Is there a gap in a qubit chain with the move 010 ↔ 100?

Each site of an infinite chain has the states |0⟩, |1⟩, and H = Σhᵢ, where hᵢ acts on 3 consecutive sites as P₁ + 2P₂, with orthogonal projectors on
P₁: 2|010⟩ − 3|100⟩
P₂: |111⟩
Bound Δ, the infimum of the positive spectrum over all finite defects and domain walls between zero-energy states.

All bounds are rounded outwards (lower ones down, upper ones up). The percentage width comes from the printed bounds.

The moves conserve the count N(1). Up to period 3, the repeating patterns on which no term acts are 0 and 011.

Upper bounds. H maps a finite defect in such patterns only to other shapes and positions of it, and any positive level among these is at least Δ (z is the Bloch phase per step, tried at ±1). A search of hundreds of defects for low levels gave these examples:
- …000 1110 101101… and …000 11110 011011… form a closed class, which stays in place. On it 13H = [[30,−6], [−6,61]]. Here the lowest level is (91 − √1105)/26 ≤ 2.222.
- …000 110 101101… and …000 1110 011011… form a closed class, which stays in place. On it 13H = [[4,−6], [−6,35]]. Here the lowest level is (39 − √1105)/26 ≤ 0.2215.
- …000 1 000… only hops, in steps of 1. On it 13H = 13 − 6z − 6z⁻¹. At z = 1 this is 1/13.
- …000 1010 101101… reaches more than 1000 shapes. Keeping 3, 10, 40, 200, 1000 of them, always adding the narrowest neighbour (widths up to 5, 6, 8, 12, 20), and minimizing ⟨H²⟩/⟨H⟩, which ignores zero modes, gives Δ ≤ 1.01, 0.307, 0.129, 0.0200, 0.008221.

On 4 sites, h₁+h₂ splits the strings on which it acts into connected classes:
0010 0100 1000: [[4,−6,0], [−6,13,−6], [0,−6,9]]/13, eigenvalues 0, 7/13, 19/13
0101 1001 (and 1 more with this spectrum): [[4,−6], [−6,9]]/13, eigenvalues 0, 1
0111 (and 1 more with this spectrum): 2
1111: 4

On 5 sites, h₁+h₂+h₃ has these classes:
00010 00100 01000 10000: [[4,−6,0,0], [−6,13,−6,0], [0,−6,13,−6], [0,0,−6,9]]/13, characteristic polynomial x(x − 1)(169x² − 338x + 97), eigenvalues 0, (13 − 6√2)/13, 1, (13 + 6√2)/13
00101 01001 10001: [[4,−6,0], [−6,13,−6], [0,−6,9]]/13, eigenvalues 0, 7/13, 19/13
00111 (and 3 more with this spectrum): 2
01010 01100 10010 10100 11000: [[8,−6,−6,0,0], [−6,9,0,0,0], [−6,0,13,−6,0], [0,0,−6,13,−6], [0,0,0,−6,9]]/13, eigenvalues 0, 0.308, 0.795, 1.21, 1.69
01011 10011 (and 1 more with this spectrum): [[4,−6], [−6,9]]/13, eigenvalues 0, 1
01111 (and 1 more with this spectrum): 4
11010 11100: [[4,−6], [−6,35]]/13, characteristic polynomial 13x² − 39x + 8, eigenvalues (39 − √1105)/26, (39 + √1105)/26
11111: 6

Lower bounds. Let εₘ be the least nonzero level of m consecutive terms with open ends. Terms more than 2 apart commute, so their products are ≥ 0, and ‖h‖ ≤ 2. Squaring the block and adding its translates, as Knabe did, then gives Δ ≥ (mεₘ − 2² × 2)/(m − 2), which no length below makes positive. More flexibly, a semidefinite program makes Σᵢⱼhᵢhⱼ/(m − |i − j|) − γΣhᵢ/m + Y⊗1 − 1⊗Y ≥ 0 on the block, where Y acts on the excited states of m − 1 terms, within each class of strings that they connect. Over all translates Y cancels and only distant products are missing, so H² ≥ γH and Δ ≥ γ.
m | largest matrix | εₘ ≥ | in the class of | unknowns in Y | γ | seconds
3 | 5 | 0.2214 | 11010 | 8 | fails (≈ −0.36) | 0.03
4 | 9 | 0.0159 | 101010 | 31 | fails (≈ −0.22) | 0.05
5 | 14 | 0.0109 | 0101010 | 107 | fails (≈ −0.046) | 0.1
6 | 28 | 0.00933 | 00101010 | 366 | fails (≈ −0.0052) | 0.2
7 | 48 | 0.00869 | 000101010 | 1200 | 0.00724 | 2
8 | 90 | 0.00841 | 0000101010 | 4036 | 0.008143 | 19
9 | 165 | 0.00829 | 00000101010 | – | not run | 0.4

What mattered at m = 7. Each version of that inequality is limited by a worst block state (uncertified), whose products at distance 0, 1, … add up to about the best γ, in units of its energy. With Y = 0 it has ≈0, <1, 3, 24, 9, 51, 13% of its energy on successive terms, whereas Y forces equal shares.
version | % of its energy in the leading parts of h | products by distance | γ
Y = 0 | P₁: 74, P₂: 26 | 1.257, −0.308, −1.357, 0.002, 0.001, 0.0001, ≈0 | none
no products beyond distance 2 | P₁: 94, P₂: 6 | 1.056, −0.316, −0.855 | none
full | P₁: 83, P₂: 17 | 1.1713, −0.3229, −0.8522, 0.0061, 0.0039, 0.0009, 0.0002 | 0.00724

So 0.008143 ≤ Δ ≤ 0.008221, a width of 0.95% of the upper bound.